Casimir bounds for spins 1 on a closed ladder of 5 rungs with crossed diagonals

All 10 sites have spin s = 1. H = Σ J Sᵢ·Sⱼ over 25 bonds:
J = 1 on the path 1–2–…–10, 1–5, 1–6, 1–7, 1–10, 2–6, 2–7, 2–8, 3–7, 3–8, 3–9, 4–8, 4–9, 4–10, 5–9, 5–10, 6–10
Bound E₀, the lowest of its 59,049 energies, by splitting H into solvable pieces.

Bounds are rounded outwards (lower ones down, upper ones up). Gaps, the slack and its shares come from the printed numbers.

If H is a sum of pieces, E₀ is at least the sum of their lowest eigenvalues. S(A) sums the spins on the sites A, so S(A)² = Σ s(s+1) + 2Σ Sᵢ·Sⱼ. Two such spins of sizes a and b, coupled to c (written a ⊗ b → c), have S(A)·S(B) = [c(c+1) − a(a+1) − b(b+1)]/2. Images are under the 320 symmetries generated by (5 10), (4 9), (1 2)(3 5)(6 7)(8 10) and (1 5 4 3 2)(6 10 9 8 7).

Minimizing each bond, E₀ ≥ −25×1×(1 + 1) = −50. That would need S₁·S(2,5,6,7,10) = −5×2 = −10, below its minimum −6.

A star is a site with some of its neighbours. A linear program shares the couplings among stars:
  0.5 S₁·S(2,5,6,7,10) ≥ −0.5×1×(5 + 1) = −3 [10 images]
Pairs in several pieces get their full J: 2×0.5 = 1 on 1–2, 1–6 (and pairs equivalent by symmetry). So E₀ ≥ −10×3 = −30. No weights do better: ⟨Sᵢ·Sⱼ⟩ = −1 on 1–2; −2 on 1–6 (and images) obeys all such inequalities at this energy. But it makes S(1,2,6,7)² = 8 + 2×(−4×1 − 2×2) = −8, below its minimum 0.

Adding triangles and tetrahedra:
  0.25 S₁·S(2,5,7,10) ≥ −0.25×1×(4 + 1) = −1.25 [10 images]
  0.25 S(1,2,6,7)² ≥ 0; likewise S(1,5,6,10)², S(2,3,7,8)², S(3,4,8,9)² and S(4,5,9,10)²
Pairs in several pieces get their full J: 0.5 + 2×0.25 = 1 on 1–2; 2×0.5 = 1 on 1–6 (and pairs equivalent by symmetry). Subtract the squares' s(s+1) terms, 5×2 = 10. So E₀ ≥ −10×1.25 − 10 = −22.5. Bicliques such as S(1,6)·S(2,5,7,10) gain nothing.

S(A)², S(B)² and S(A)·S(B) commute, so mixed pieces are solvable too, bonded or not:
  (1/6) S₁·S(2,5,6,7,10) + (1/36) S(2,5,6,7,10)² is least at 1 ⊗ 3 → 2: (1/6)×(−4) + (1/36)×12 = −1/3 [10 images]
  (2/9) S₁·S(2,5,7,10) + (1/36) S(2,5,7,10)² is least at 1 ⊗ 4 → 3: (2/9)×(−5) + (1/36)×20 = −5/9 [10 images]
  −(1/9) S₁·S(3,4,8,9) + (1/36) S(3,4,8,9)² is least at 1 ⊗ 2 → 3: −(1/9)×2 + (1/36)×6 = −1/18 [10 images]
Pairs in several pieces get their full J: 2×2/9 + 2×1/6 + 4×1/18 = 1 on 1–2; 4×1/18 − 2×1/9 = 0 on 1–3; 2×1/6 + 12×1/18 = 1 on 1–6 (and pairs equivalent by symmetry). Subtract the squares' s(s+1) terms, (65/18)×2 = 65/9. So E₀ ≥ −10×1/3 − 10×5/9 − 10×1/18 − 65/9 = −50/3.

Any state's mean energy bounds E₀ from above. A collinear state with 2, 4, 5, 7, 9 down frustrates 1–6, 1–10, 2–7, 3–8, 4–5, 4–9, 5–9, 6–10 and gives −17×1 + 8×1 = −9. In a coupled state Sᵢ acts as gᵢS(A) (projection theorem), with g = 1 at first. Joining A to B adds the energy K times the product S(A)·S(B), where K = Σ J gᵢgⱼ over the bonds between them:
  Align S(1,6) to 2: g = 1/2, inner bonds 1×1 = 1.
  Align S(2,7) to 2: g = 1/2, inner bonds 1×1 = 1.
  Align S(3,8) to 2: g = 1/2, inner bonds 1×1 = 1.
  Align S(4,9) to 2: g = 1/2, inner bonds 1×1 = 1.
  S(1,6) with S₁₀, 2 ⊗ 1 → 1: product (2 − 6 − 2)/2 = −3, K = 2×1×(1/2) = 1, energy −3; g scales by (6 − 3)/2 = 3/2 and −1/2.
  S(1,6,10) with S(2,7), 1 ⊗ 2 → 1: product (2 − 2 − 6)/2 = −3, K = 4×1×(1/2)×(3/4) = 1.5, energy −4.5; g scales by (2 − 3)/2 = −1/2 and 3/2.
  S(4,9) with S₅, 2 ⊗ 1 → 1: product (2 − 6 − 2)/2 = −3, K = 2×1×(1/2) = 1, energy −3; g scales by (6 − 3)/2 = 3/2 and −1/2.
  S(1,2,6,7,10) with S(4,5,9), 1 ⊗ 1 → 2: product (6 − 2 − 2)/2 = 1, K = 2×1×(−1/2)×(−3/8) + 2×1×(1/4)×(3/4) + 1×(−1/2)×(1/4) = 0.625, energy 0.625; g scales by 1/2 and 1/2.
  S(1,2,4,5,6,7,9,10) with S(3,8), 2 ⊗ 2 → 0: product (0 − 6 − 6)/2 = −6, K = 8×1×(3/8)×(1/2) = 1.5, energy −9.
So E₀ ≤ 4×1 − 2×3 − 4.5 + 0.625 − 9 = −14.875, with S = 0.

method | certified E₀ | relative gap to −16.139
25 bonds | ≥ −50.000 | 210%
+ 260 stars | ≥ −30.000 | 86%
+ 25 triangles and tetrahedra | ≥ −22.500 | 39%
+ 60 bicliques | ≥ −22.500 | 39%
30 pieces as above | ≥ −16.667 | 3.3%
SDP, ⟨O†O⟩ ≥ 0 for O linear in the spins (3 moments, <0.1 s) | ≥ −22.361 | 39%
SDP, O quadratic (29 moments, 0.1 s) | ≥ −16.189 | 0.31%
collinear | ≤ −9.000 | 44%
coupled | ≤ −14.875 | 7.8%
matrix-product state (13 multiplets kept, S = 0, 0.8 s) | ≤ −16.139 | 0

Uncertified ⟨Sᵢ·Sⱼ⟩, averaged over images, in the matrix-product state (coupled state in brackets): −1.057 (−0.938) on 1–2, 1.000 (0.775) on 1–6. The last split's slack, −16.139 + 16.667 = 0.528, divides among its pieces by how far their means in that state (from unrounded correlations) exceed their minima:
piece | mean | minimum | share with images
(1/6) S₁·S(2,5,6,7,10) + (1/36) S(2,5,6,7,10)² | −0.3157 | −1/3 | 33%
(2/9) S₁·S(2,5,7,10) + (1/36) S(2,5,7,10)² | −0.538 | −5/9 | 33%
−(1/9) S₁·S(3,4,8,9) + (1/36) S(3,4,8,9)² | −0.038 | −1/18 | 33%
Rounding makes the shares total 99%.